Three-index conditions on a few orbitals: oxaziridine (CH₃NO) with C–H1 at 1.6 Å, (6e, 6o)

The model geometry is C1, with these bond lengths in Å: C–N 1.41; C–O 1.38; N–O 1.42; C–H1 1.09; C–H2 1.09; N–H3 1.02. Angles: H1–C–N 120°, H2–C–N 116°, H3–N–C 113°. Dihedrals: O–C–N–H3 98°, H1–C–N–O −106°, H2–C–N–O 107°. From there C–H1 is set to 1.6 Å, the pieces moving rigidly. H is the Coulomb Hamiltonian of 6 electrons in the 6 natural orbitals of a singlet CASSCF/cc-pVDZ solution, with 9 inner orbitals kept full. This finite model is defined by its integrals in double precision, and its lower bounds say nothing about the continuum.

Orbitals (main atomic weights):
1: σ(N–H3); N 2p 55%, H3 1s 35%
2: σ(C–O); O 2p 63%, C 2p 30%
3: σ(C–H1); H1 1s 50%, C 2p 38%
4: σ*(C–H1); H1 1s 49%, C 2p 31%
5: σ*(C–O); C 2p 49%, O 2p 28%
6: σ*(N–H3); H3 1s 56%, N 2p 25%

The determinant Φ with occupations |222000⟩ lies at −168.7432 hartree. E is H's lowest singlet eigenvalue, in millihartree (mEh) from there, and −E will be called the correlation energy. On which orbitals must T1 and T2′ be imposed to mend the DQG lower bound?

Energy bounds are rounded outwards (lower ones down, upper ones up). The gaps and percentages that follow come from the printed numbers.

⟨H⟩ is linear in the one- and two-electron density matrices (the moments), so its minimum under conditions that every state obeys is a lower bound, here certified in interval arithmetic. The minimizing moments are called the optimum. With annihilators a, occupations n = a†a and their total N, ⟨B†B⟩ ≥ 0 for any linear combination B of monomials aa (D), a†a† (Q) or a†a (G). For aaa (T1) or a†aa (T2), the three-electron terms cancel in ⟨B†B + BB†⟩ ≥ 0. T2′ is ⟨B†B + CC†⟩ ≥ 0, where C is of type a†aa and B adds single annihilators to it. The moments are spin-invariant, and obey the sum rules ⟨X(N − 6)⟩ = ⟨XS_z⟩ = 0 for X = 1 or a†a.

Full CI (175 singlet functions) gives a state Ψ with the leading weights |222000⟩ 0.937, |220200⟩ 0.037, |202020⟩ 0.011, |022002⟩ 0.0091, |202110⟩ 0.0012, |211110⟩ 0.0011 and occupations 1.980, 1.972, 1.921, 0.080, 0.028, 0.020. Ψ proves E ≤ −80.2954 and is numerically exact, so a lower bound's gap to that is its own slack. DQG gives E ≥ −81.650 in 0.2 s, a gap of 1.3546 mEh, or 1.7% of the correlation energy.

Restricted to k orbitals, T1 and T2′ are matrices with one row for each operator, or k(2k² − k + 1) spin-adapted rows. The DQG optimum, with (uncertified) occupations 1.980, 1.970, 1.920, 0.081, 0.029, 0.020, violates them by over 10⁻⁵ on 5 of the 15 pairs, 19 of the 20 triples and 15 of the 15 quadruples of orbitals. An eigenvalue is the least value of a condition's mean square over B with coefficients of norm 1. Each line below adds the conditions on one of the most violated sets to DQG, or on all sets of a size at once, as separate matrices.
orbitals | rows | lowest eigenvalue | E ≥ | DQG gap closed
{2,4} | 14 | −0.00036 | −81.646 | 0.3%
{3,5} | 14 | −0.00035 | −81.643 | 0.5%
{2,3,4} | 48 | −0.0013 | −81.549 | 7.5%
{2,3,5} | 48 | −0.0013 | −81.557 | 6.9%
{3,4,5} | 48 | −0.0010 | −81.462 | 14%
{2,3,4,5} | 116 | −0.0046 | −80.802 | 63%
{1,2,3,6} | 116 | −0.0024 | −81.556 | 6.9%
{1,2,3,4} | 116 | −0.0021 | −81.429 | 16%
{1,2,4,6} | 116 | −0.0019 | −81.567 | 6.1%
all pairs | 210 | – | −81.625 | 1.8%
all triples | 960 | – | −81.283 | 27%
all quadruples | 1740 | – | −80.601 | 77%

Now grow the best of those quadruples, 2 [σ(C–O)], 3 [σ(C–H1)], 4 [σ*(C–H1)] and 5 [σ*(C–O)], by adding each time the orbital that exposes the lowest eigenvalue. The DQG optimum violates T1 on the set. Take B₁ = a₅↓a₅↑a₃↑ and B₂ = a₅↑a₄↓a₂↑ (braces are anticommutators).
rounded mean of | Ψ | DQG
{B₁†, B₁} = n₃↑n₅↑n₅↓ + (1−n₃↑)(1−n₅↑)(1−n₅↓) = 1 − n₃↑ − n₅↑ − n₅↓ + n₃↑n₅↑ + n₃↑n₅↓ + n₅↑n₅↓ | 0.0498 | 0.0480
{B₂†, B₂} = n₂↑n₄↓n₅↑ + (1−n₂↑)(1−n₄↓)(1−n₅↑) | 0.0010 | 0.0000
{B₁†, B₂} = −[n₅↑ + (1−n₅↑)]a†₃↑a†₅↓a₄↓a₂↑ = −a†₃↑a†₅↓a₄↓a₂↑ | −0.0033 | −0.0064
In the last column B₂ has a mean square of about zero, which by Cauchy–Schwarz leaves no room for such a cross term. For B = B₁ + 5B₂, ⟨B†B + BB†⟩ = 0.0480 + 25×0.0000 − 10×0.0064 = −0.0160, against 0.0418 in Ψ.
The DQG optimum violates T2′ on the set. Take B₁ = a†₃↓a₅↓a₃↑ and B₂ = a†₃↓a₅↓a₂↑.
rounded mean of | Ψ | DQG
{B₁†, B₁} = n₃↑(1−n₃↓)n₅↓ + (1−n₃↑)n₃↓(1−n₅↓) = n₃↓ − n₃↑n₃↓ + n₃↑n₅↓ − n₃↓n₅↓ | 0.0007 | 0.0002
{B₂†, B₂} = n₂↑(1−n₃↓)n₅↓ + (1−n₂↑)n₃↓(1−n₅↓) | 0.0011 | 0.0002
{B₁†, B₂} = [(1−n₃↓)n₅↓ − n₃↓(1−n₅↓)]a†₃↑a₂↑ = −(n₃↓ − n₅↓)a†₃↑a₂↑ | 0.0004 | 0.0010
In the last column the cross term's size exceeds the Cauchy–Schwarz limit √(0.0002×0.0002) = 0.0002. For B = B₁ − B₂, ⟨B†B + BB†⟩ = 0.0002 + 0.0002 − 2×0.0010 = −0.0016, against 0.0010 in Ψ. With 116 rows on {2,3,4,5} (0.3 s), E ≥ −80.802: 63% of the DQG gap is closed.

Adding orbital 1 or 6 would expose an eigenvalue of −0.0040 or −0.0023, so 1 [σ(N–H3)] is next. The previous optimum violates T1 on the enlarged set. Take B₁ = a₅↑a₄↑a₁↑ and B₂ = a₅↑a₄↑a₃↑.
rounded mean of | Ψ | optimum
{B₁†, B₁} = n₁↑n₄↑n₅↑ + (1−n₁↑)(1−n₄↑)(1−n₅↑) = 1 − n₁↑ − n₄↑ − n₅↑ + n₁↑n₄↑ + n₁↑n₅↑ + n₄↑n₅↑ | 0.00987 | 0.00568
{B₂†, B₂} = n₃↑n₄↑n₅↑ + (1−n₃↑)(1−n₄↑)(1−n₅↑) | 0.00009 | 0.00006
{B₁†, B₂} = [n₄↑n₅↑ − (1−n₄↑)(1−n₅↑)]a†₁↑a₃↑ = −(1 − n₄↑ − n₅↑)a†₁↑a₃↑ | 0.00089 | 0.00190
In the last column the cross term's size exceeds the Cauchy–Schwarz limit √(0.00568×0.00006) = 0.00058. For B = B₁ − 2B₂, ⟨B†B + BB†⟩ = 0.00568 + 4×0.00006 − 4×0.00190 = −0.00168, against 0.00667 in Ψ.
The previous optimum violates T2′ on the enlarged set. Take B₁ = a†₃↓a₃↑a₁↑ and B₂ = a†₁↓a₃↑a₁↑.
rounded mean of | Ψ | optimum
{B₁†, B₁} = n₁↑n₃↑(1−n₃↓) + (1−n₁↑)(1−n₃↑)n₃↓ = n₃↓ + n₁↑n₃↑ − n₁↑n₃↓ − n₃↑n₃↓ | 0.0008 | 0.0007
{B₂†, B₂} = n₁↑(1−n₁↓)n₃↑ + (1−n₁↑)n₁↓(1−n₃↑) | 0.0002 | 0.0000
{B₁†, B₂} = −[n₁↑n₃↑ − (1−n₁↑)(1−n₃↑)]a†₁↓a₃↓ = (1 − n₁↑ − n₃↑)a†₁↓a₃↓ | −0.0001 | 0.0009
In the last column B₂ has a mean square of about zero, which by Cauchy–Schwarz leaves no room for such a cross term. For B = B₁ − B₂, ⟨B†B + BB†⟩ = 0.0007 + 0.0000 − 2×0.0009 = −0.0011, against 0.0012 in Ψ. With 230 rows on {1,2,3,4,5} (0.7 s), E ≥ −80.564: 80% of the DQG gap is closed.

Orbital 6 [σ*(N–H3)] comes last. The previous optimum violates T1 on the enlarged set. Take B₁ = a₄↑a₃↑a₁↑ and B₂ = a₆↑a₃↑a₁↑.
rounded mean of | Ψ | optimum
{B₁†, B₁} = n₁↑n₃↑n₄↑ + (1−n₁↑)(1−n₃↑)(1−n₄↑) = 1 − n₁↑ − n₃↑ − n₄↑ + n₁↑n₃↑ + n₁↑n₄↑ + n₃↑n₄↑ | 0.00079 | 0.00079
{B₂†, B₂} = n₁↑n₃↑n₆↑ + (1−n₁↑)(1−n₃↑)(1−n₆↑) | 0.00006 | 0.00005
{B₁†, B₂} = [n₁↑n₃↑ − (1−n₁↑)(1−n₃↑)]a†₄↑a₆↑ = −(1 − n₁↑ − n₃↑)a†₄↑a₆↑ | −0.00006 | −0.00065
In the last column the cross term's size exceeds the Cauchy–Schwarz limit √(0.00079×0.00005) = 0.00020. For B = B₁ + B₂, ⟨B†B + BB†⟩ = 0.00079 + 0.00005 − 2×0.00065 = −0.00046, against 0.00073 in Ψ.
The previous optimum violates T2′ on the enlarged set. Take B₁ = a†₆↓a₄↑a₃↑ and B₂ = a†₆↓a₆↑a₃↑.
rounded mean of | Ψ | optimum
{B₁†, B₁} = n₃↑n₄↑(1−n₆↓) + (1−n₃↑)(1−n₄↑)n₆↓ = n₆↓ + n₃↑n₄↑ − n₃↑n₆↓ − n₄↑n₆↓ | 0.00089 | 0.00088
{B₂†, B₂} = n₃↑n₆↑(1−n₆↓) + (1−n₃↑)(1−n₆↑)n₆↓ | 0.00011 | 0.00013
{B₁†, B₂} = [n₃↑(1−n₆↓) − (1−n₃↑)n₆↓]a†₄↑a₆↑ = (n₃↑ − n₆↓)a†₄↑a₆↑ | −0.00015 | −0.00077
In the last column the cross term's size exceeds the Cauchy–Schwarz limit √(0.00088×0.00013) = 0.00034. For B = B₁ + B₂, ⟨B†B + BB†⟩ = 0.00088 + 0.00013 − 2×0.00077 = −0.00053, against 0.00070 in Ψ. With 402 rows on {1,2,3,4,5,6} (2.0 s), E ≥ −80.3041: 99.4% of the DQG gap is closed, and 0.0087 mEh (0.011% of the correlation energy) is left.

Leaving one orbital out loses part of the full gain, from DQG to T1 and T2′ on all orbitals:
orbital | occupation in Ψ | E ≥ | share of the full gain lost
1 [σ(N–H3)] | 1.980 | −80.676 | 28%
2 [σ(C–O)] | 1.972 | −81.257 | 71%
3 [σ(C–H1)] | 1.921 | −81.340 | 77%
4 [σ*(C–H1)] | 0.080 | −81.284 | 73%
5 [σ*(C–O)] | 0.028 | −81.274 | 72%
6 [σ*(N–H3)] | 0.020 | −80.564 | 19%

So 4 of the 6 orbitals, with 29% of the rows, bring 63% of what all 6 gain.